The hyperfine ground state of a colour centre with 12 nuclei

A spin 3/2, S₁, has H = Σ A S₁·I (model values, MHz) with 1 × ¹⁵N (I = 1/2, A = 24), 1 × ¹³C (I = 1/2, A = 12), 1 × ¹³C (I = 1/2, A = 8), 2 × ¹³C (I = 1/2, A = 5), 1 × ¹³C (I = 1/2, A = 1) and 6 × ¹³C (I = 1/2, A = −3). Bound the lowest energy E₀.

Bounds are rounded outwards (lower ones down, upper ones up), term by term in the sums for δ. Errors come from the printed bounds.

E₀ is at least the sum of the minima of H's parts, and for spins a ≤ b a dot product lies between −a(b+1) and ab. Nucleus by nucleus, E₀ ≥ −24×(1/2)×(3/2 + 1) − 12×(1/2)×(3/2 + 1) − 8×(1/2)×(3/2 + 1) − 2×5×(1/2)×(3/2 + 1) − 1×(1/2)×(3/2 + 1) − 6×3×(3/2)×(1/2) = −82.25.

Call the groups' total spins S₂ to S₇. A star of bonds has no sign problem, so by Perron–Frobenius the ground state has each at its largest size, K = 1/2 for S₂, 1/2 for S₃, 1/2 for S₄, 2×1/2 = 1 for S₅, 1/2 for S₆ and 6×1/2 = 3 for S₇. Lieb–Mattis gives its total spin, S = |1/2 + 1/2 + 1/2 + 1 + 1/2 − 3 − 3/2| = 3/2. The collinear state gives E₀ ≤ −(3/2)×(24×1/2 + 12×1/2 + 8×1/2 + 5×1 + 1×1/2 + 3×3) = −54.75, and group by group E₀ ≥ −24×(1/2)×(3/2 + 1) − 12×(1/2)×(3/2 + 1) − 8×(1/2)×(3/2 + 1) − 5×1×(3/2 + 1) − 1×(1/2)×(3/2 + 1) − 3×(3/2)×3 = −82.25.

Slice the couplings into nested layers, each with one coupling to a sum of spins S(…):
  12 S₁·S₂ ≥ −12×(1/2)×(3/2 + 1) = −15
  4 S₁·S(2,3) ≥ −4×1×(3/2 + 1) = −10
  3 S₁·S(2,3,4) ≥ −3×(3/2)×(3/2 + 1) = −11.25
  4 S₁·S(2,3,4,5) ≥ −4×(3/2)×(5/2 + 1) = −21
  S₁·S(2…6) ≥ −1×(3/2)×(3 + 1) = −6
  −3 S₁·S₇ ≥ −3×(3/2)×3 = −13.5
So E₀ ≥ −76.75.

The negative couplings give at least −13.5, and the positive ones can be treated another way. Split S₁ into 3 spins 1/2, and minimize each alone. For spin 1/2 and A > 0 the ground state has every group up and the central spin down, mixed with single flip-flops. Its energy is −ΣAK/2 − δ, where the secular equation reads δ = Σ A²K/(2ΣAK + 2δ − A). Here 2ΣAK = 55 and A²K = 24²×1/2 = 288, 12²×1/2 = 72, 8²×1/2 = 32, 5²×1 = 25, 1²×1/2 = 0.5. The right side falls with δ, so upper and lower bounds alternate, starting from half the largest A:
  δ ≤ 12 gives δ ≥ 288/55 + 72/67 + 32/71 + 25/74 + 0.5/78 ≥ 5.236 + 1.074 + 0.45 + 0.337 + 0.006 = 7.103
  δ ≥ 7.103 gives δ ≤ 288/45.206 + 72/57.206 + 32/61.206 + 25/64.206 + 0.5/68.206 ≤ 6.371 + 1.259 + 0.523 + 0.39 + 0.008 = 8.551
  δ ≤ 8.551 gives δ ≥ 288/48.102 + 72/60.102 + 32/64.102 + 25/67.102 + 0.5/71.102 ≥ 5.9872 + 1.1979 + 0.4992 + 0.3725 + 0.007 = 8.0638
  δ ≥ 8.0638 gives δ ≤ 288/47.1276 + 72/59.1276 + 32/63.1276 + 25/66.1276 + 0.5/70.1276 ≤ 6.1111 + 1.2178 + 0.507 + 0.3781 + 0.0072 = 8.2212
So E₀ ≥ −13.5 − 3×(55/4 + 8.2212) = −79.4136. That does not improve on the layers.

From above, couple spins of sizes a and b to c (a ⊗ b → c), step by step. In a coupled state Sᵢ acts as gᵢS(X) (projection theorem), with g = 1 at first. Joining X to Y adds the energy G times the product S(X)·S(Y), where G = Σ A gᵢgⱼ over the bonds between them:
  Align S(3,4,5,6) to 5/2: g = 1/5 for spin 1/2 and 2/5 for spin 1.
  S₁ with S₂, 3/2 ⊗ 1/2 → 1: product (2 − 3.75 − 0.75)/2 = −1.25, G = 24, energy −30; g scales by (3.75 − 1.25)/2 = 5/4 and −1/4.
  S(1,2) with S(3,4,5,6), 1 ⊗ 5/2 → 3/2: product (3.75 − 2 − 8.75)/2 = −3.5, G = 12×(1/5)×(5/4) + 8×(1/5)×(5/4) + 5×(2/5)×(5/4) + 1×(1/5)×(5/4) = 7.75, energy −27.125; g scales by (2 − 3.5)/3.75 = −2/5 and 7/5.
  S(1…6) with S₇, 3/2 ⊗ 3 → 3/2: product (3.75 − 3.75 − 12)/2 = −6, G = −3×(−1/2) = 1.5, energy −9.
So E₀ ≤ −30 − 27.125 − 9 = −66.125, with S = 3/2.

Diagonalizing 168 states certifies −70.321 ≤ E₀ ≤ −70.320 MHz. Measured from the upper end, and relative to the 15.57 that it gains below the collinear state, the errors are 77% for nuclei, 77% for groups, 41% for layers, 58% for δ and 27% for the coupled state. At total Sᶻ = 3/2, ⟨Sᶻ⟩ ≈ 0.759 for S₁, −0.218 for S₂, −0.255 for S₃, −0.274 for S₄, −0.577 for S₅, −0.300 for S₆ and 2.364 for S₇, which add up to it apart from rounding.